The monomer–dimer gas on the kagome lattice with two types of bond

The infinite kagome lattice has sites A, B and C in each cell (r₁,r₂). With a bare letter meaning cell 0, the bonds of type 1 are the translates of A–B, A–B(−1,0), A–C, A–C(0,−1) and B–C; those of type 2 are the translates of B–C(1,−1). Dimers cover bonds, no two sharing a site, with activity 2z on type 1 and z on type 2, where z = 2. Bound the pressure p = lim (ln Z)/N per site.

Bounds are rounded outwards (lower ones down, upper ones up). Gaps and percentages come from the printed numbers.

By Heilmann–Lieb the matching polynomial's roots are real, with squares x ≤ 4×6 = 24, as a path continues along bonds of total weight at most 6. So p is the mean of g(x) = ½ ln(1 + 2x), whose derivatives alternate in sign. By Godsil, ⟨xᵏ⟩ counts closed walks of length 2k on the tree of self-avoiding paths, each outward step weighted by its activity over z.

From A, the paths of 1, 2, … steps weigh 8, 40, 200, 992, 4928, and the closed walks of 2, 4, … steps 8, 8² + 4×2×5 = 104, 8³ + 2×8×40 + 4×2×5² + 200 = 1552, then 24824 and 414224.
From B or C, the paths of 1, 2, … steps weigh 7, 40, 190, 956, 4732, and the closed walks of 2, 4, … steps 7, 7² + 2×2×6 + 2×5 + 6 = 89, 7³ + 2×7×40 + 2×2×6² + 2×5² + 6² + 190 = 1323, then 21157 and 353239.
With two rings of 3 bonds per cell, of total weight 12, the mean first departs from that on the tree of all non-reversing paths at k = 3: 4270/3 − 6×12/3 = 4198/3.

For k = 0, 1, …, the moments mₖ = ⟨xᵏ⟩ begin 1, 22/3, 94, 4198/3, 67138/3, 1120702/3, 6417438, 337642054/3. The means of (24 − x)xᵏ begin 50/3, 82, 2570/3, 33614/3, 490610/3, 2548178.

A Gauss, Radau or Lobatto rule replaces the spectrum by a few weighted nodes with the same moments up to order K, fixing none, one or both ends of x's range as nodes. The others are the roots of a polynomial that is orthogonal under the weight which vanishes at those ends. The rule integrates a Hermite interpolant of g, whose remainder has one sign, so rules with a node at 0 give lower bounds and the others upper bounds.
K = 1: Lobatto gives (25/36) g(0) + (11/36) g(24), so p ≥ 0.594.
   Gauss gives g(22/3), so p ≤ 1.376.
K = 2: Radau gives (181/423) g(0) + (242/423) g(141/11), so p ≥ 0.938.
   Radau gives 0.873515 g(123/25) + (181/1431) g(24) ≈ 1.04090 + 0.24613, so p ≤ 1.288.
K = 3: Lobatto gives 0.3674 g(0) + 0.57914 g(1285/123) + 0.05346 g(24) ≈ 0 + 0.8937 + 0.1040, so p ≥ 0.997.
   Gauss, from the roots of 181x² − 3195x + 6416, gives 0.6145 g(2.311) + 0.3855 g(15.34) ≈ 0.531 + 0.666, so p ≤ 1.197.
K = 4: Radau, from the roots of 802x² − 18325x + 81857, gives 0.27929 g(0) + 0.44476 g(6.090) + 0.27595 g(16.76) ≈ 0 + 0.573 + 0.489, so p ≥ 1.062.
   Radau, from the roots of 4249x² − 65530x + 104009, gives 0.55243 g(1.7965) + 0.4242 g(13.63) + 0.02336 g(24) ≈ 0.4211 + 0.7087 + 0.0455, so p ≤ 1.176.
K = 5: Lobatto, from the roots of 104009x² − 2143880x + 8185419, gives 0.2531 g(0) + 0.4163 g(5.060) + 0.32045 g(15.552) + 0.01013 g(24) ≈ 0 + 0.5014 + 0.5558 + 0.0197, so p ≥ 1.076.
   Gauss, from the roots of 13717x³ − 381888x² + 2608607x − 2426968, gives 0.4426 g(1.101) + 0.35018 g(9.1256) + 0.20725 g(17.614) ≈ 0.2575 + 0.5178 + 0.3720, so p ≤ 1.148.
K = 6: Radau, from the roots of 1516855x³ − 49900868x² + 463738255x − 1051316138, gives 0.2080 g(0) + 0.34517 g(3.354) + 0.28589 g(11.37) + 0.16096 g(18.17) ≈ 0 + 0.352 + 0.453 + 0.291, so p ≥ 1.096.
   Radau, from the roots of 9323725x³ − 239256887x² + 1459736365x − 1152252767, gives 0.4099 g(0.9244) + 0.3378 g(7.977) + 0.2479 g(16.76) + 0.004380 g(24) ≈ 0.215 + 0.478 + 0.439 + 0.009, so p ≤ 1.141.

Gaps are relative to the last row's midpoint, p ≈ 1.12, and some odd K are skipped.
K | p ≥ | p ≤ | gap/p
6 | 1.096 | 1.141 | 4.0%
7 | 1.101 | 1.130 | 2.6%
8 | 1.108 | 1.127 | 1.7%
10 | 1.1135 | 1.1215 | 0.71%
12 | 1.1155 | 1.1192 | 0.33%
13 | 1.1159 | 1.1184 | 0.22%
These rules and 13 exact moments took 0.2 s. The Mayer series begins 22/3 − 94 + 16792/9 − 134276/3 ≈ −42980, with growing terms. At K = 8, knowing only x ≤ 48 gives p ≤ 1.129, and having no ceiling p ≤ 1.130, which multiply the gap by 1.1 and 1.2.

The covered share of the sites is ρ = ⟨zx/(1 + zx)⟩. Its derivatives in x alternate too, and the rules without the top node are Padé approximants. These are the first few.
ρ ≤ 22z/(3 + 22z) ≤ 0.9362
ρ ≥ 242z/(33 + 423z) ≥ 0.5506
ρ ≤ (3982z + 19248z²)/(543 + 9585z + 19248z²) ≤ 0.8786
ρ ≥ (17644z + 176986z²)/(2406 + 54975z + 245571z²) ≥ 0.6789
ρ ≤ (301774z + 4533342z² + 7280904z³)/(41151 + 1145664z + 7825821z² + 7280904z³) ≤ 0.8379
K = 13 gives 0.775 ≤ ρ ≤ 0.787. The Bethe approximation, which ignores rings, gives p ≈ 1.1283, and that lies 0.88% of p above the upper bound.